Critical couplings of the finite-range well (1 − 2r²)², from Birman–Schwinger traces

In the continuum in three dimensions, H = −∇² − g v(r) (ħ = 1, mass ½), with v(r) = (1 − 2r²)² for r < 1 and v = 0 beyond. Bound states with ℓ = 0 appear at couplings g₁ < g₂ < …. Bound the first two from the sums Tₙ = Σⱼ gⱼ⁻ⁿ, then repeat for ℓ = 1 and for ℓ = 2.

Bounds are rounded outwards (lower ones down, upper ones up). Percentages come from the printed numbers.

At zero energy the radial function is f, with f″ + 2f′/r = −g v f and f(0) = 1. It joins 1/r at r = 1 when the Jost function D(g) = f(1) + f′(1) vanishes. In f = Σ(−g)ⁿfₙ, with f₀ = 1, the step from v fₙ to fₙ₊₁ turns r^p into r^(p+2)/((p + 2)(p + 3)). With D = Σ(−g)ⁿdₙ, so that dₙ₊₁ = ∫₀¹ r v fₙ dr:

v f₀ = 1 − 4r² + 4r⁴
f₁ = r²/6 − r⁴/5 + 2r⁶/21
d₁ = 1/2 − 1 + 2/3 = 1/6 ≈ 0.1666667
v f₁ = r²/6 − 13r⁴/15 + 164r⁶/105 − 124r⁸/105 + 8r¹⁰/21
f₂ = r⁴/120 − 13r⁶/630 + 41r⁸/1890 − 62r¹⁰/5775 + 2r¹²/819
d₂ = 1/24 − 13/90 + 41/210 − 62/525 + 2/63 = 11/1800 ≈ 0.006111111
v f₂ = r⁴/120 − 17r⁶/315 + 26r⁸/189 − 9358r¹⁰/51975 + 89296r¹²/675675 − 1696r¹⁴/32175 + 8r¹⁶/819
f₃ = r⁶/5040 − 17r⁸/22680 + 13r¹⁰/10395 − 4679r¹²/4054050 + 44648r¹⁴/70945875 − 106r¹⁶/546975 + 4r¹⁸/140049
d₃ = 18961/227026800 ≈ 0.00008351877
d₄ ≈ 5.844907×10⁻⁷, d₅ ≈ 2.488080×10⁻⁹

Decimals are shown rounded, and later steps use unrounded values. D is the determinant Π(1 − g/gⱼ) of a positive kernel, so T₁ = d₁, T₂ = d₁T₁ − 2d₂, and so on by Newton's identities:

T₂ = 1/36 − 11/900 = 7/450 ≈ 0.01555556
T₃ = 7/2700 − 11/10800 + 18961/75675600 = 1726/945945 ≈ 0.001824630
T₄ ≈ 0.0003041051 − 0.00009506173 + 0.00001391980 − 2.337963×10⁻⁶ ≈ 0.0002206252
T₅ ≈ 0.00002683455

Positivity means Tₙ^(−1/n) < g₁ < Tₙ₋₁/Tₙ. By Bonferroni's inequalities, the first zero of D cut off at order n is a lower bound for odd n and an upper one for even n. A validated node count gives 8.2091121 < g₁ < 8.2091122, and brackets give each printed bound's relative error, from the middle of that interval.

n | Tₙ^(−1/n) | Tₙ₋₁/Tₙ | zero at order n
1 | 6.00 (27%) | none | 6.00 (27%)
2 | 8.01 (2.4%) | 10.72 (31%) | 8.92 (8.7%)
3 | 8.183 (0.32%) | 8.53 (3.9%) | 8.178 (0.38%)
4 | 8.2051 (0.049%) | 8.271 (0.75%) | 8.2103 (0.014%)
5 | 8.20844 (0.0082%) | 8.222 (0.16%) | 8.209085 (0.00033%)

Four traces also define a 2×2 Ritz problem, (T₁ − gT₂)(T₃ − gT₄) = (T₂ − gT₃)², or g² − 81.69513g + 605.1344 = 0. Its roots G₁ ≈ 8.2379 and G₂ ≈ 73.457 give g₁ ≤ 8.238, 2.1 times closer than T₃/T₄, and g₂ ≤ 73.5. Taking G₂⁻⁴ ≈ 3.43×10⁻⁸ out of T₄ raises that trace's bound from 8.20514 to g₁ ≥ 8.20546, which removes 8.1% of its error. Taking G₁⁻² ≈ 0.014736 out of T₂ gives g₂ ≥ 34.9, which is 11% below the node count's g₂ ≈ 39.197.

For ℓ = 1, the divisor is (p + 2)(p + 5) and D = f(1) + f′(1)/3:
v f₀ = 1 − 4r² + 4r⁴
f₁ = r²/10 − r⁴/7 + 2r⁶/27
d₁ = 1/6 − 1/3 + 2/9 = 1/18 ≈ 0.05555556
v f₁ = r²/10 − 19r⁴/35 + 988r⁶/945 − 164r⁸/189 + 8r¹⁰/27
f₂ = r⁴/280 − 19r⁶/1890 + 247r⁸/20790 − 82r¹⁰/12285 + 2r¹²/1215
d₂ = 1/120 − 19/630 + 247/5670 − 82/2835 + 2/243 = 71/68040 ≈ 0.001043504
d₃ = 3121/334348560, d₄ ≈ 4.834350×10⁻⁸
T₂ = 1/324 − 71/34020 = 17/17010 ≈ 0.0009994121
T₃ = 17/306180 − 71/1224720 + 3121/111449520 = 178/6965595 ≈ 0.00002555417
T₄ = 89/62690355 − 1207/1157360400 + 3121/6018274080 − 144577/747654818400 ≈ 7.019990×10⁻⁷
Then g² − 277.1384g + 8664.726 = 0, so 34.55 ≤ g₁ ≤ 36.0 and, from T₂, 66.7 ≤ g₂ ≤ 242.

For ℓ = 2, the divisor is (p + 2)(p + 7) and D = f(1) + f′(1)/5:
v f₀ = 1 − 4r² + 4r⁴
f₁ = r²/14 − r⁴/9 + 2r⁶/33
d₁ = 1/10 − 1/5 + 2/15 = 1/30 ≈ 0.03333333
v f₁ = r²/14 − 25r⁴/63 + 548r⁶/693 − 68r⁸/99 + 8r¹⁰/33
f₂ = r⁴/504 − 25r⁶/4158 + 137r⁸/18018 − 34r¹⁰/7425 + 2r¹²/1683
d₂ = 1/280 − 5/378 + 137/6930 − 34/2475 + 2/495 = 173/415800 ≈ 0.0004160654
d₃ = 4787/1754298000, d₄ ≈ 1.106554×10⁻⁸
T₂ = 1/900 − 173/207900 = 29/103950 ≈ 0.0002789803
T₃ = 29/3118500 − 173/12474000 + 4787/584766000 = 1454/402026625 ≈ 3.616676×10⁻⁶
T₄ ≈ 1.20555863×10⁻⁷ − 1.16074046×10⁻⁷ + 9.0957561×10⁻⁸ − 4.4262156×10⁻⁸ ≈ 5.117722×10⁻⁸
Then g² − 582.1830g + 35691.41 = 0, so 66.49 ≤ g₁ ≤ 69.7 and, from T₂, 117 ≤ g₂ ≤ 513.

In these two cases node counts give g₁ ≈ 34.822 and 67.116, and g₂ ≈ 82.576 and 153.11, so g₂/g₁ goes from 4.77 to 2.37 and 2.28. Bargmann's 1/T₁ now falls short of g₁ by 48% and 55%, and T₂^(−1/2) by 9.2% and 11%. These intervals don't order the second ℓ = 0 level and the first ℓ = 2 level, which the node count puts at g ≈ 39.197 and 67.116.